Moment hierarchy for the transverse-field Ising ferromagnet on the J₁–J₂ simple cubic lattice, J = (−1, −0.5), h = 8

Spins 1/2 with Pauli matrices X, Y, Z sit on the infinite J₁–J₂ simple cubic lattice. Its 3D cell has one site (A), and A(1,0,0) is A shifted by (1,0,0) cells. Each cell's nine bonds form two symmetry classes:
class 1, J₁ = −1: A–A(1,0,0), A–A(0,1,0), A–A(0,0,1) (first neighbours, making a connected net)
class 2, J₂ = −0.5: A–A(1,1,0), A–A(1,−1,0), A–A(1,0,1), A–A(1,0,−1), A–A(0,1,1), A–A(0,1,−1) (second neighbours, making separate nets)
H = Σ J ZᵢZⱼ − h Σ Xᵢ counts each bond once, with h = 8. Bound the ground-state energy per site, e.

Bounds and proved ranges are rounded outwards (lower ends down, upper ends up). Gaps and percentages come from the printed numbers.

Let z₁, z₂ be the means of ⟨ZZ⟩ over each class and x that of ⟨X⟩ over the sites. Then e = −3z₁ − 3z₂ − 8x. A site's X term anticommutes with its half of its bonds, of norm 6. Their squares add, so e ≥ −√(8² + 6²) ≥ −10.0000.

Any state bounds e from above. These repeat a unit along the given cell vectors, perhaps with commuting or disjoint gates on top, so that interval arithmetic can evaluate them on the infinite lattice.
optimized unit | repeated by | e ≤
one unentangled spin | (1,0,0) (0,1,0) (0,0,1) | −8.6666
one spin with 9 commuting gates exp(−iθSᶻSᶻ), one a bond, in local axes | (1,0,0) (0,1,0) (0,0,1) | −8.6888
one 16-site cluster | (2,−1,2) (1,2,0) (1,−1,−2) | −8.6772
one 16-site cluster joined by four 4-site gates | (2,−2,0) (1,1,2) (1,1,−2) | −8.6823

The matrix ⟨P†Q⟩ over any list of operators is positive semidefinite in every state. A ground state averaged over symmetries keeps its energy, so entries can be equated under translations and 48 point operations, and many vanish or coincide by spin symmetries and time reversal. Optimizing over the remaining entries, or moments, is a semidefinite program, whose dual certificate is verified in interval arithmetic. The list is centred on A, with 1 included, and reach is the sum of an operator's sites' distances from the centre, in bonds. For example, with A, A(1,0,0), A(1,1,0), A(−1,0,0) as sites 0 to 3, the matrix's real part includes
P \ Q | Z₀ | Z₁ | Z₂ | Z₃ | iY₀
Z₀ | 1 | z₁ | z₂ | z₁ | x
Z₁ | z₁ | 1 | z₁ | ⟨Z₁Z₃⟩ | 0
Z₂ | z₂ | z₁ | 1 | ⟨Z₂Z₃⟩ | 0
Z₃ | z₁ | ⟨Z₁Z₃⟩ | ⟨Z₂Z₃⟩ | 1 | 0
iY₀ | x | 0 | 0 | 0 | 1

rung | operators added (how many) | moments | e ≥ | relative gap to −8.6888 | uncertified z₁, z₂, x | seconds
1 | X, Y, Z to reach 1 (57); H's own bond strings to reach 1 (18) | 33 | −8.8127 | 1.4% | 0.54, 0.53, 0.70 | <0.1
2 | X, Y, Z to reach 2 (279); H's own bond strings to reach 2 (78) | 188 | −8.7385 | 0.57% | 0.55, 0.54, 0.68 | 0.6
3 | other Pauli strings on bonds to reach 1 (144) | 435 | −8.7126 | 0.27% | 0.54, 0.53, 0.69 | 2
4 | H's own bond strings to reach 3 (264) | 754 | −8.7117 | 0.26% | 0.54, 0.53, 0.69 | 6

Starting from rung 3's −8.7126, each group of operators is either dropped or extended by one shell:
operators | e ≥ if dropped | next reach (how many) | moments | e ≥ if extended
X, Y, Z | −8.7642 | not run | – | –
H's own bond strings | −8.7127 | 3 (264) | 754 | −8.7117
other Pauli strings on bonds | −8.7385 | not run | – | –
Dropping X, Y, Z costs most, 0.0516 or 217% of that rung's gap.

Rung 4 raises the −10.0000 found by hand to −8.7117, with a separate certificate that isn't printed. So −8.7117 ≤ e ≤ −8.6888, which is 0.0222 to 0.0451 below the unentangled state's −8.6666. Quantum Monte Carlo on 1000 sites at temperature 1/10 gives an uncertified −8.6845 ± 0.0042, which is 0.0043 above the upper bound, but within twice its error of it. Minimizing and maximizing a mean under rung 3 and e ≤ −8.6888 bounds it too.
symmetry-averaged mean | rung 4, uncertified | best trial state | proved range
z₁ | 0.542 | 0.546 | 0.452 to 0.624
z₂ | 0.534 | 0.541 | 0.442 to 0.619
x | 0.685 | 0.678 | 0.620 to 0.751
ZZ on A–A(1,1,1) (2 steps) | 0.529 | not run | 0.431 to 0.615
ZZ on A–A(2,0,0) (2 steps) | 0.529 | not run | 0.429 to 0.616

At other values of h, rung 3 and a state with commuting gates, its repeating unit and angles chosen afresh for each row, give these bounds, beside the rung's uncertified means:
h | e ≥ | e ≤ | relative gap | z₁ | z₂ | x | ZZ on A–A(1,1,1)
2 | −6.1672 | −6.1667 | 0.0081% | 0.97 | 0.97 | 0.17 | 0.97
4 | −6.6715 | −6.6679 | 0.054% | 0.89 | 0.89 | 0.34 | 0.89
6 | −7.5179 | −7.5066 | 0.15% | 0.74 | 0.74 | 0.51 | 0.74
10 | −10.2606 | −10.2254 | 0.34% | 0.28 | 0.26 | 0.86 | 0.25
12 | −12.1314 | −12.1158 | 0.13% | 0.08 | 0.05 | 0.98 | 0.03
16 | −16.0855 | −16.0821 | 0.021% | 0.04 | 0.02 | 0.99 | 0.01